Ising model on the stuffed honeycomb lattice, with J₁, J₁′ and J₂

The infinite stuffed honeycomb lattice consists of the integer points (x, y), of type A where x − y is divisible by 3 and B elsewhere, with metric R² = x² + xy + y². Each site has a spin σ = ±1, and H = Σ J σᵢσⱼ, counting each pair once, with couplings labelled by symmetry class.

class | R² | example | pairs per site
1 | 1 | (0,0) to (1,0), A–B | 2
1′ | 1 | (1,0) to (0,1), B–B | 1
2 | 3 | (2,0) to (0,1), B–B | 2

Bound the ground-state energy per site, E₀, for (J₁, J₁′, J₂) = (4, −1, 3), (−8, −3, 9), (−4, 2, 3) and (4, 3, 1).

With spatial averages C = ⟨σᵢσⱼ⟩, the energy per site is E = 2J₁C₁ + J₁′C₁′ + 2J₂C₂. An inequality that holds in every state of a small cluster can be averaged over all the cluster's symmetry images. That makes it a linear constraint on these moments in any configuration, periodic or not. Below, a, b, c, … are the values on a cluster's sites, in order, and brackets give the classes of their pairs. Each step adds a constraint that the last optimum violates, and minimizes E again. The steps were picked from a wider search, with the final certificate known.

For (4, −1, 3), E = 8C₁ − C₁′ + 6C₂. Term by term, E ≥ −15 at the moments (C₁, C₁′, C₂) = (−1, 1, −1).
On the triangle a (−1,0), b (0,0), c (0,1) [ab, bc in class 1; ac in 2], ⟨(a+b+c)²⟩ = 3 + 4C₁ + 2C₂ ≥ 1, as the sum is odd, so L₁ = 1 + 2C₁ + C₂ ≥ 0. It was −2 at the last optimum; now linear programming gives E ≥ −7 at (0, 1, −1).
On the equilateral triangle a (2,0), b (0,1), c (1,2) [all pairs in class 2], (a+b+c)² ≥ 1 gives L₂ = 1 + 3C₂ ≥ 0. It was −2; now E ≥ −17/3 at (−1/3, 1, −1/3).
On (1,0), (2,0), (0,1) [ab, ac in 1′; bc in 2], (b+c−a)² ≥ 1 gives L₃ = 1 − 2C₁′ + C₂ ≥ 0. It was −4/3; now E ≥ −5 at (−1/3, 1/3, −1/3).
The certificate is E + 5 = 4L₁ + (1/2)L₂ + (1/2)L₃, in which no term is negative. From above, a search of periodic cells suggests σ = −1 only where 4x − y ≡ 0, 1, 2, 3, 5, 10 mod 12 (12-site cell). Per cell 16 of 24, 4 of 12 and 16 of 24 pairs are antiparallel, which matches the optimum, so E₀ = −5.
Relative to the ordering energy (a uniformly random configuration’s energy minus this one’s), 5, the gap went 200%, 40%, 13%, 0, and dropping one constraint reopens it to 107% (L₁), 20% (L₂) or 13% (L₃). For general couplings the multipliers are J₁ on L₁, (J₁′ + 4J₂ − 2J₁)/6 on L₂ and −J₁′/2 on L₃. Varying J₁′ alone, the proof holds for −4 ≤ J₁′ ≤ 0. Below −4 the structure is beaten by σ = −1 on type A and σ = +1 on type B, with moments (−1, 1, 1). Above 0 it is beaten by σ = −1 only where x + y ≡ 0 mod 2 (6-site cell), with moments (−1/3, −1/3, −1/3).

For (−8, −3, 9), E = −16C₁ − 3C₁′ + 18C₂. With L₁ to L₃, E ≥ −23 at (1, 1/3, −1/3).
On the sites of L₁, (a−b+c)² ≥ 1 gives L₄ = 1 − 2C₁ + C₂ ≥ 0. It was −4/3; now E ≥ −37/3 at (1/3, 1/3, −1/3).
The certificate is E + 37/3 = (17/6)L₂ + (3/2)L₃ + 8L₄. Take σ = −1 only where y ≡ 0, 1 mod 4 (12-site cell). Per cell 8 of 24, 4 of 12 and 16 of 24 pairs are antiparallel, which matches the optimum, so E₀ = −37/3.
Relative to the ordering energy, 37/3, the gap went 86%, 0, and dropping one constraint reopens it to 46% (L₂), 16% (L₃) or 86% (L₄). As C₁ = 1/3 + (1/6)L₂ − (1/2)L₄, any configuration within ε of E₀ has 1/3 − (1/16)ε ≤ C₁ ≤ 1/3 + (1/17)ε.

For (−4, 2, 3), E = −8C₁ + 2C₁′ + 6C₂. With L₁ to L₄, E ≥ −20/3 at (1/3, −1, −1/3).
On the sites of L₃, (a+b+c)² ≥ 1 gives L₅ = 1 + 2C₁′ + C₂ ≥ 0. It was −4/3; now E ≥ −16/3 at (1/3, −1/3, −1/3).
The certificate is E + 16/3 = (1/3)L₂ + 4L₄ + L₅. Take σ = −1 only where x − y ≡ 0, 1, 5 mod 6 (6-site cell). Per cell 4 of 12, 4 of 6 and 8 of 12 pairs are antiparallel, which matches the optimum, so E₀ = −16/3.
Relative to the ordering energy, 16/3, the gap went 25%, 0, and dropping one constraint reopens it to 13% (L₂), 100% (L₄) or 25% (L₅). The simpler choice of σ = +1 everywhere has moments (1, 1, 1), so the certificate's nonzero terms are L₂ = 4 and L₅ = 4, and it lies (1/3)·4 + 4 = 16/3 above the lower bound.

For (4, 3, 1), E = 8C₁ + 3C₁′ + 2C₂. With L₁ to L₅, E ≥ −9 at (−1, −1, 1).
On (0,0), (1,0), (0,1) [ab, ac in 1; bc in 1′], (a+b+c)² ≥ 1 gives L₆ = 1 + 2C₁ + C₁′ ≥ 0. It was −2; now E ≥ −13/3 at (−1/3, −1/3, −1/3).
The certificate is E + 13/3 = L₁ + (1/3)L₂ + 3L₆. Take σ = −1 only where x + y ≡ 0 mod 2 (6-site cell). Per cell 8 of 12, 4 of 6 and 8 of 12 pairs are antiparallel, which matches the optimum, so E₀ = −13/3.
Relative to the ordering energy, 13/3, the gap went 108%, 0, and dropping one constraint reopens it to 15% (L₁) or 108% (L₆). Dropping just L₂ costs nothing. For general couplings the multipliers are J₁ − J₁′ on L₁, (J₁′ + 2J₂ − J₁)/3 on L₂ and J₁′ on L₆. Varying J₁′ alone, the proof holds for 2 ≤ J₁′ ≤ 4. Below 2 the structure is beaten by σ = −1 on type A and σ = +1 on type B, with moments (−1, 1, 1).

The searches whose results were kept took 0.5 s.